Vibrational levels v = 0 to 6 of ⁶⁵Cu⁸¹Br

The ¹Σ⁺ state of ⁶⁵Cu⁸¹Br, not rotating, is modelled in cm⁻¹ on the whole line by

H = −0.9172 d²/dx² + V, V = 22890y² − 200y³ + 2700y⁴ + 1600y⁵ + 500y⁶, y = 1 − e⁻ˣ < 1.

Here x = 1.4(r − 2.223) for a bond length r in Å, and the reduced mass 36.023 u gives the kinetic coefficient K = 0.9172. V was fitted to CCSD(T)/def2-TZVPP energies from 2.02 to 2.53 Å (rms error 0.2 cm⁻¹ about its unrounded minimum) and made to keep a single well outside that range; the rounded numbers define H.

Enclose the eigenvalues E₀ < … < E₆. Could a single Morse curve have these 7 levels? All claims are about this model, not about experiment.

Bounds, including derived ones and any figure marked "at least", are rounded outwards (lower ones down, upper ones up). Unless stated otherwise, widths and differences come from the printed numbers.

A lower bound on E₆ from a trial function needs one on E₇ first. The Morse curve M = 23200y² − 11 lies under V, since V − M ≈ 11 − 310y² − 200y³ + 2700y⁴ + 1600y⁵ + 500y⁶ is never negative for y ≤ 1 (Sturm's theorem). Its levels, 291.7467(v + ½) − 0.9172(v + ½)² − 11, are lower bounds by the min–max principle: E₀ ≥ 134.6, E₁ ≥ 424.5, E₂ ≥ 712.6, E₃ ≥ 998.8, E₄ ≥ 1283.2, E₅ ≥ 1565.8, E₆ ≥ 1846.6 and E₇ ≥ 2125.5.

As trial functions take φ_v = exp(−(158.18 − v)x − 158.7e⁻ˣ) L_v^(316.36 − 2v)(317.4e⁻ˣ), with L a Laguerre polynomial. They are the eigenfunctions of a Morse curve close to 23100(y − 0.000126)², and their mean energies ε and variances σ² are rational. Kato's inequalities, ε − σ²/(β − ε) ≤ E_v ≤ ε + σ²/(ε − α) for E_(v−1) ≤ α < ε < β ≤ E_(v+1), pass each level's best bound so far to its neighbour. Going down, the first step is 1851.50191 − 4.8782/(2125.5 − 1851.50191) for E₆. Going up from E₀ ≤ 144.7461, the first step is 433.00563 + 1.071/288.25953 for E₁.

v | ε | σ² | lower | upper
0 | 144.74602 | 0.5658 | 144.7440 | 144.7461
1 | 433.00563 | 1.071 | 433.0018 | 433.0094
2 | 719.73765 | 1.780 | 719.7314 | 719.7439
3 | 1004.94781 | 2.208 | 1004.9400 | 1004.9556
4 | 1288.64165 | 2.380 | 1288.6332 | 1288.6501
5 | 1570.82460 | 2.878 | 1570.8143 | 1570.8348
6 | 1851.50191 | 4.8782 | 1851.4841 | 1851.5193

Lehmann's method uses all functions at once: if (H − λ)(H − 2125.5) is negative on a j-dimensional space, at least j levels lie between λ and 2125.5, and as at most 7 lie below that, E_(7−j) > λ. Take exp(−(152.18 + k)x − 158.7e⁻ˣ) for k = 0, …, N − 1, which span φ₀ to φ₆ at N = 7. With Ritz values from above, the widths for some of the levels, in parts per million of the fundamental (288.3 cm⁻¹), are as follows. The first row is the table above, and the others are taken before rounding. Only the first row's time includes optimizing the exponents.

functions | E₀ | E₁ | E₃ | E₄ | E₅ | E₆ | time
one each | 7.3 | 26 | 54 | 59 | 71 | 120 | 700 ms
N = 7 | <0.001 | 0.0040 | 1.7 | 5.1 | 13 | 56 | 7 ms
N = 11 | <0.001 | <0.001 | <0.001 | <0.001 | 0.0012 | 3.6 | 20 ms
N = 15 | <0.001 | <0.001 | <0.001 | <0.001 | <0.001 | <0.001 | 20 ms

For v = 4, ε is provably below E_v (by 0.00041), so the mean alone would have been a false upper bound. The best of these enclosures for ⁶⁵Cu⁸¹Br, rounded outwards, are:

v | E_v | E_v − 2E_(v−1) + E_(v−2)
0 | [144.74501, 144.74502] | –
1 | [433.00397, 433.00398] | –
2 | [719.73659, 719.73660] | [−1.52636, −1.52632]
3 | [1004.94775, 1004.94776] | [−1.52148, −1.52144]
4 | [1288.64206, 1288.64207] | [−1.51687, −1.51683]
5 | [1570.82392, 1570.82393] | [−1.51247, −1.51243]
6 | [1851.49747, 1851.49748] | [−1.50833, −1.50829]

A Morse spectrum has equal second differences, so these levels are not one. Extrapolating it from the lowest three gives 15E₂ − 24E₁ + 10E₀ for v = 6. That lies in [1851.40343, 1851.40392], and is too low by at least 0.093 cm⁻¹.

Gaps and ratios use the printed bounds unless stated. Intermediate decimals and uncertified values are each rounded from full precision.